From DQG towards DQG+T1+T2, one inequality at a time: HNF⁻, (4e, 4o)

The model geometry is Cs, with these bond lengths in Å: N–F 1.53; N–H 1.05. Angle: H–N–F 95°. H is the Coulomb Hamiltonian of 4 electrons in the 4 natural orbitals of a ¹A′ CASSCF/cc-pVDZ solution, with 7 inner orbitals (5 a′, 2 a″) kept full. This finite model is defined by its integrals in double precision, and its lower bounds say nothing about the continuum.

Orbitals (Cs labels; main atomic weights):
1 (a′): σ(N–H); N 2p 55%, H 1s 42%
2 (a′): σ(N–F); F 2p 68%, N 2p 29%
3 (a′): σ*(N–F); N 2p 61%, F 2p 23%
4 (a′): σ*(N–H); H 1s 51%, N 2p 37%

The determinant Φ with occupations |2200⟩ lies at −154.3099 hartree. E is H's lowest singlet eigenvalue, in millihartree (mEh) from there, and −E will be called the correlation energy. Starting from the DQG lower bound, how much does each short violated inequality of type T1 or T2 buy?

Energy bounds are rounded outwards (lower ones down, upper ones up). The gaps and percentages that follow come from the printed numbers.

⟨H⟩ is linear in the one- and two-electron density matrices (the moments), so its minimum under conditions that every state obeys is a lower bound, here certified in interval arithmetic. The minimizing moments are called the optimum. With annihilators a, occupations n = a†a and their total N, ⟨B†B⟩ ≥ 0 for any linear combination B of monomials aa (D), a†a† (Q) or a†a (G). For aaa (T1) or a†aa (T2), the three-electron terms cancel in ⟨B†B + BB†⟩ ≥ 0. The moments are spin-invariant, and obey the sum rules ⟨X(N − 4)⟩ = ⟨XS_z⟩ = 0 for X = 1 or a†a.

Full CI (20 ¹A′ functions) gives a state Ψ with the leading weights |2200⟩ 0.963, |2020⟩ 0.023, |0202⟩ 0.011, |1111⟩ 0.0014, |0211⟩ 0.00060, |2011⟩ 0.00031 and occupations 1.974, 1.952, 0.049, 0.026. Ψ proves E ≤ −58.3291 and is numerically exact, so a lower bound's gap to that is its own slack. DQG gives E ≥ −59.684, a gap of 2.3% of the correlation energy, and DQG+T1+T2 gives E ≥ −58.3349 (0.0099%, in 0.1 s). Each step below finds a few monomials that expose a violation in the last optimum, imposes the condition on all their combinations (a small block of its matrix), and minimizes again. Progress is given as a share of the way from DQG to DQG+T1+T2. Moments are uncertified, and those of the DQG optimum include the occupations 1.972, 1.950, 0.050, 0.027.

Step 1. The optimum violates T1 on orbitals 1 [σ(N–H)], 2 [σ(N–F)], 3 [σ*(N–F)] and 4 [σ*(N–H)]. Take B₁ = a₄↑a₂↓a₂↑ and B₂ = a₃↑a₂↓a₁↑ (braces are anticommutators).
rounded mean of | Ψ | DQG
{B₁†, B₁} = n₂↑n₂↓n₄↑ + (1−n₂↑)(1−n₂↓)(1−n₄↑) = 1 − n₂↑ − n₂↓ − n₄↑ + n₂↑n₂↓ + n₂↑n₄↑ + n₂↓n₄↑ | 0.0343 | 0.0328
{B₂†, B₂} = n₁↑n₂↓n₃↑ + (1−n₁↑)(1−n₂↓)(1−n₃↑) | 0.0011 | 0.0010
{B₁†, B₂} = [n₂↓ + (1−n₂↓)]a†₂↑a†₄↑a₃↑a₁↑ = a†₂↑a†₄↑a₃↑a₁↑ | 0.0058 | 0.0077
In the last column the cross term's size exceeds the Cauchy–Schwarz limit √(0.0328×0.0010) = 0.0057. For B = B₁ − 4B₂, ⟨B†B + BB†⟩ = 0.0328 + 16×0.0010 − 8×0.0077 = −0.0128, against 0.0055 in Ψ. Then E ≥ −59.457, up by 0.227, and 17% of the way.

Step 2. The optimum violates T1 on orbitals 1 [σ(N–H)], 2 [σ(N–F)] and 3 [σ*(N–F)]. Take B₁ = a₃↑a₂↑a₁↓ and B₂ = a₃↓a₂↑a₁↑.
rounded mean of | Ψ | after step 1
{B₁†, B₁} = n₁↓n₂↑n₃↑ + (1−n₁↓)(1−n₂↑)(1−n₃↑) = 1 − n₁↓ − n₂↑ − n₃↑ + n₁↓n₂↑ + n₁↓n₃↑ + n₂↑n₃↑ | 0.0003 | 0.0003
{B₂†, B₂} = n₁↑n₂↑n₃↓ + (1−n₁↑)(1−n₂↑)(1−n₃↓) | 0.0004 | −0.0001
{B₁†, B₂} = [n₂↑ + (1−n₂↑)]a†₁↓a†₃↑a₃↓a₁↑ = a†₁↓a†₃↑a₃↓a₁↑ | 0.0002 | 0.0007
The last column's −0.0001 for B₂ is already impossible, and the cross term makes it worse. For B = B₁ − B₂, ⟨B†B + BB†⟩ = 0.0003 − 0.0001 − 2×0.0007 = −0.0012, against 0.0003 in Ψ. Then E ≥ −59.293, up by 0.164, and 29% of the way.

Step 3. The optimum violates T1 on orbitals 1 [σ(N–H)], 2 [σ(N–F)], 3 [σ*(N–F)] and 4 [σ*(N–H)]. Take B₁ = a₄↑a₂↓a₂↑, B₂ = a₃↑a₂↑a₁↓ and B₃ = a₄↑a₁↓a₁↑.
rounded mean of | Ψ | after step 2
{B₁†, B₁} = n₂↑n₂↓n₄↑ + (1−n₂↑)(1−n₂↓)(1−n₄↑) = 1 − n₂↑ − n₂↓ − n₄↑ + n₂↑n₂↓ + n₂↑n₄↑ + n₂↓n₄↑ | 0.0343 | 0.0333
{B₂†, B₂} = n₁↓n₂↑n₃↑ + (1−n₁↓)(1−n₂↑)(1−n₃↑) | 0.0003 | 0.0005
{B₃†, B₃} = n₁↑n₁↓n₄↑ + (1−n₁↑)(1−n₁↓)(1−n₄↑) | 0.0006 | 0.0003
{B₁†, B₂} = −[n₂↑ + (1−n₂↑)]a†₂↓a†₄↑a₃↑a₁↓ = −a†₂↓a†₄↑a₃↑a₁↓ | −0.0022 | −0.0038
{B₁†, B₃} = [n₄↑ + (1−n₄↑)]a†₂↑a†₂↓a₁↓a₁↑ = a†₂↑a†₂↓a₁↓a₁↑ | 0.0018 | 0.0040
{B₂†, B₃} = −[n₁↓ + (1−n₁↓)]a†₂↑a†₃↑a₄↑a₁↑ = −a†₂↑a†₃↑a₄↑a₁↑ | 0.0002 | 0.0004
For B = B₁ + 3B₂ − 3B₃, the last column gives ⟨B†B + BB†⟩ = 0.0333 + 9×0.0005 + 9×0.0003 − 6×0.0038 − 6×0.0040 − 18×0.0004 = −0.0135, against 0.0148 in Ψ. Then E ≥ −58.912, up by 0.381, and 57% of the way.

Step 4. The optimum violates T1 on orbitals 1 [σ(N–H)], 2 [σ(N–F)], 3 [σ*(N–F)] and 4 [σ*(N–H)]. Take B₁ = a₃↓a₃↑a₁↑ and B₂ = a₄↑a₃↑a₂↓.
rounded mean of | Ψ | after step 3
{B₁†, B₁} = n₁↑n₃↑n₃↓ + (1−n₁↑)(1−n₃↑)(1−n₃↓) = 1 − n₁↑ − n₃↑ − n₃↓ + n₁↑n₃↑ + n₁↑n₃↓ + n₃↑n₃↓ | 0.03401 | 0.03437
{B₂†, B₂} = n₂↓n₃↑n₄↑ + (1−n₂↓)(1−n₃↑)(1−n₄↑) | 0.00039 | 0.00004
{B₁†, B₂} = [n₃↑ + (1−n₃↑)]a†₁↑a†₃↓a₄↑a₂↓ = a†₁↑a†₃↓a₄↑a₂↓ | 0.00359 | 0.00322
In the last column the cross term's size exceeds the Cauchy–Schwarz limit √(0.03437×0.00004) = 0.00117. For B = B₁ − 7B₂, ⟨B†B + BB†⟩ = 0.03437 + 49×0.00004 − 14×0.00322 = −0.00875, against 0.00286 in Ψ. Then E ≥ −58.861, up by 0.051, and 61% of the way.

Step 5. The optimum violates T1 on orbitals 1 [σ(N–H)], 2 [σ(N–F)], 3 [σ*(N–F)] and 4 [σ*(N–H)]. Take B₁ = a₄↓a₄↑a₃↑, B₂ = a₄↑a₂↓a₂↑ and B₃ = a₃↑a₂↓a₁↑.
rounded mean of | Ψ | after step 4
{B₁†, B₁} = n₃↑n₄↑n₄↓ + (1−n₃↑)(1−n₄↑)(1−n₄↓) = 1 − n₃↑ − n₄↑ − n₄↓ + n₃↑n₄↑ + n₃↑n₄↓ + n₄↑n₄↓ | 0.96325 | 0.96276
{B₂†, B₂} = n₂↑n₂↓n₄↑ + (1−n₂↑)(1−n₂↓)(1−n₄↑) | 0.03427 | 0.03452
{B₃†, B₃} = n₁↑n₂↓n₃↑ + (1−n₁↑)(1−n₂↓)(1−n₃↑) | 0.00111 | 0.00119
{B₁†, B₂} = −[n₄↑ + (1−n₄↑)]a†₃↑a†₄↓a₂↓a₂↑ = −a†₃↑a†₄↓a₂↓a₂↑ | −0.01250 | −0.01321
{B₁†, B₃} = [n₃↑ + (1−n₃↑)]a†₄↑a†₄↓a₂↓a₁↑ = a†₄↑a†₄↓a₂↓a₁↑ | −0.01174 | −0.01467
{B₂†, B₃} = [n₂↓ + (1−n₂↓)]a†₂↑a†₄↑a₃↑a₁↑ = a†₂↑a†₄↑a₃↑a₁↑ | 0.00575 | 0.00641
For B = B₁ − 9B₂ + 49B₃, the last column gives ⟨B†B + BB†⟩ = 0.96276 + 81×0.03452 + 2401×0.00119 + 18×0.01321 − 98×0.01467 − 882×0.00641 = −0.23743, against 0.40721 in Ψ. Then E ≥ −58.820, up by 0.041, and 64% of the way.

Step 6. The optimum violates T1 on orbitals 1 [σ(N–H)], 2 [σ(N–F)], 3 [σ*(N–F)] and 4 [σ*(N–H)]. Take B₁ = a₃↓a₃↑a₁↑, B₂ = a₄↑a₃↓a₂↑ and B₃ = a₄↑a₃↓a₁↑.
rounded mean of | Ψ | after step 5
{B₁†, B₁} = n₁↑n₃↑n₃↓ + (1−n₁↑)(1−n₃↑)(1−n₃↓) = 1 − n₁↑ − n₃↑ − n₃↓ + n₁↑n₃↑ + n₁↑n₃↓ + n₃↑n₃↓ | 0.03401 | 0.03441
{B₂†, B₂} = n₂↑n₃↓n₄↑ + (1−n₂↑)(1−n₃↓)(1−n₄↑) | 0.00137 | 0.00147
{B₃†, B₃} = n₁↑n₃↓n₄↑ + (1−n₁↑)(1−n₃↓)(1−n₄↑) | 0.00057 | 0.00061
{B₁†, B₂} = −[n₃↓ + (1−n₃↓)]a†₁↑a†₃↑a₄↑a₂↑ = −a†₁↑a†₃↑a₄↑a₂↑ | −0.00575 | −0.00628
{B₁†, B₃} = −[n₁↑n₃↓ − (1−n₁↑)(1−n₃↓)]a†₃↑a₄↑ = (1 − n₁↑ − n₃↓)a†₃↑a₄↑ | 0.00358 | 0.00373
{B₂†, B₃} = [n₃↓n₄↑ − (1−n₃↓)(1−n₄↑)]a†₂↑a₁↑ = −(1 − n₃↓ − n₄↑)a†₂↑a₁↑ | −0.00042 | −0.00031
For B = B₁ + 3B₂ − 3B₃, the last column gives ⟨B†B + BB†⟩ = 0.03441 + 9×0.00147 + 9×0.00061 − 6×0.00628 − 6×0.00373 + 18×0.00031 = −0.00135, against 0.00305 in Ψ. Then E ≥ −58.816, up by 0.004, and 64% of the way.

Step 7. The optimum violates T1 on orbitals 1 [σ(N–H)], 2 [σ(N–F)], 3 [σ*(N–F)] and 4 [σ*(N–H)]. Take B₁ = a₂↑a₁↓a₁↑, B₂ = a₄↓a₄↑a₁↑ and B₃ = a₃↓a₃↑a₂↑, with {B₂†, B₃} = 0.
rounded mean of | Ψ | after step 6
{B₁†, B₁} = n₁↑n₁↓n₂↑ + (1−n₁↑)(1−n₁↓)(1−n₂↑) = 1 − n₁↑ − n₁↓ − n₂↑ + n₁↑n₁↓ + n₁↑n₂↑ + n₁↓n₂↑ | 0.96325 | 0.96240
{B₂†, B₂} = n₁↑n₄↑n₄↓ + (1−n₁↑)(1−n₄↑)(1−n₄↓) | 0.00036 | 0.00039
{B₃†, B₃} = n₂↑n₃↑n₃↓ + (1−n₂↑)(1−n₃↑)(1−n₃↓) | 0.00036 | 0.00039
{B₁†, B₂} = [n₁↑ + (1−n₁↑)]a†₁↓a†₂↑a₄↓a₄↑ = a†₁↓a†₂↑a₄↓a₄↑ | 0.01174 | 0.01306
{B₁†, B₃} = [n₂↑ + (1−n₂↑)]a†₁↑a†₁↓a₃↓a₃↑ = a†₁↑a†₁↓a₃↓a₃↑ | −0.01246 | −0.01704
For B = B₁ − 22B₂ + 29B₃, the last column gives ⟨B†B + BB†⟩ = 0.96240 + 484×0.00039 + 841×0.00039 − 44×0.01306 − 58×0.01704 = −0.08381, against 0.20101 in Ψ. Then E ≥ −58.809, up by 0.007, and 65% of the way.

Step 8. The optimum violates T1 on orbitals 2 [σ(N–F)], 3 [σ*(N–F)] and 4 [σ*(N–H)]. Take B₁ = a₄↓a₄↑a₂↑, B₂ = a₄↓a₃↑a₂↑ and B₃ = a₃↓a₃↑a₂↑.
rounded mean of | Ψ | after step 7
{B₁†, B₁} = n₂↑n₄↑n₄↓ + (1−n₂↑)(1−n₄↑)(1−n₄↓) = 1 − n₂↑ − n₄↑ − n₄↓ + n₂↑n₄↑ + n₂↑n₄↓ + n₄↑n₄↓ | 0.03396 | 0.03435
{B₂†, B₂} = n₂↑n₃↑n₄↓ + (1−n₂↑)(1−n₃↑)(1−n₄↓) | 0.00057 | 0.00056
{B₃†, B₃} = n₂↑n₃↑n₃↓ + (1−n₂↑)(1−n₃↑)(1−n₃↓) | 0.00036 | 0.00042
{B₁†, B₂} = [n₂↑n₄↓ − (1−n₂↑)(1−n₄↓)]a†₄↑a₃↑ = −(1 − n₂↑ − n₄↓)a†₄↑a₃↑ | 0.00356 | 0.00361
{B₁†, B₃} = [n₂↑ + (1−n₂↑)]a†₄↑a†₄↓a₃↓a₃↑ = a†₄↑a†₄↓a₃↓a₃↑ | 0.00165 | 0.00148
{B₂†, B₃} = [n₂↑n₃↑ − (1−n₂↑)(1−n₃↑)]a†₄↓a₃↓ = −(1 − n₂↑ − n₃↑)a†₄↓a₃↓ | 0.00040 | 0.00049
For B = B₁ − 10B₂ + 8B₃, the last column gives ⟨B†B + BB†⟩ = 0.03435 + 100×0.00056 + 64×0.00042 − 20×0.00361 + 16×0.00148 − 160×0.00049 = −0.00969, against 0.00520 in Ψ. Then E ≥ −58.805, up by 0.004, and 65% of the way.

Some later steps, taken in the same way:
step | type | the block's lowest eigenvalue | E ≥ | of the way | gap over −E
10 | T1 | −0.00013 | −58.794 | 66% | 0.80%
15 | T1 | −0.00010 | −58.771 | 68% | 0.76%
20 | T1 | −0.000033 | −58.752 | 69% | 0.73%
30 | T1 | −0.000017 | −58.693 | 73% | 0.62%
39 | T1 | −0.000003 | −58.677 | 75% | 0.60%

At step 10, withdrawing the block of step 1, 2, 3, 4, 5, 6, 7 or 8 would cost under 0.001, under 0.001, 0.192, 0.033, 0.023, 0.009, 0.013 or 0.004 mEh. After step 39 the search finds nothing more to add. After step 39, the whole matrices still have an eigenvalue of −0.00029 in T1 and −0.0010 in T2.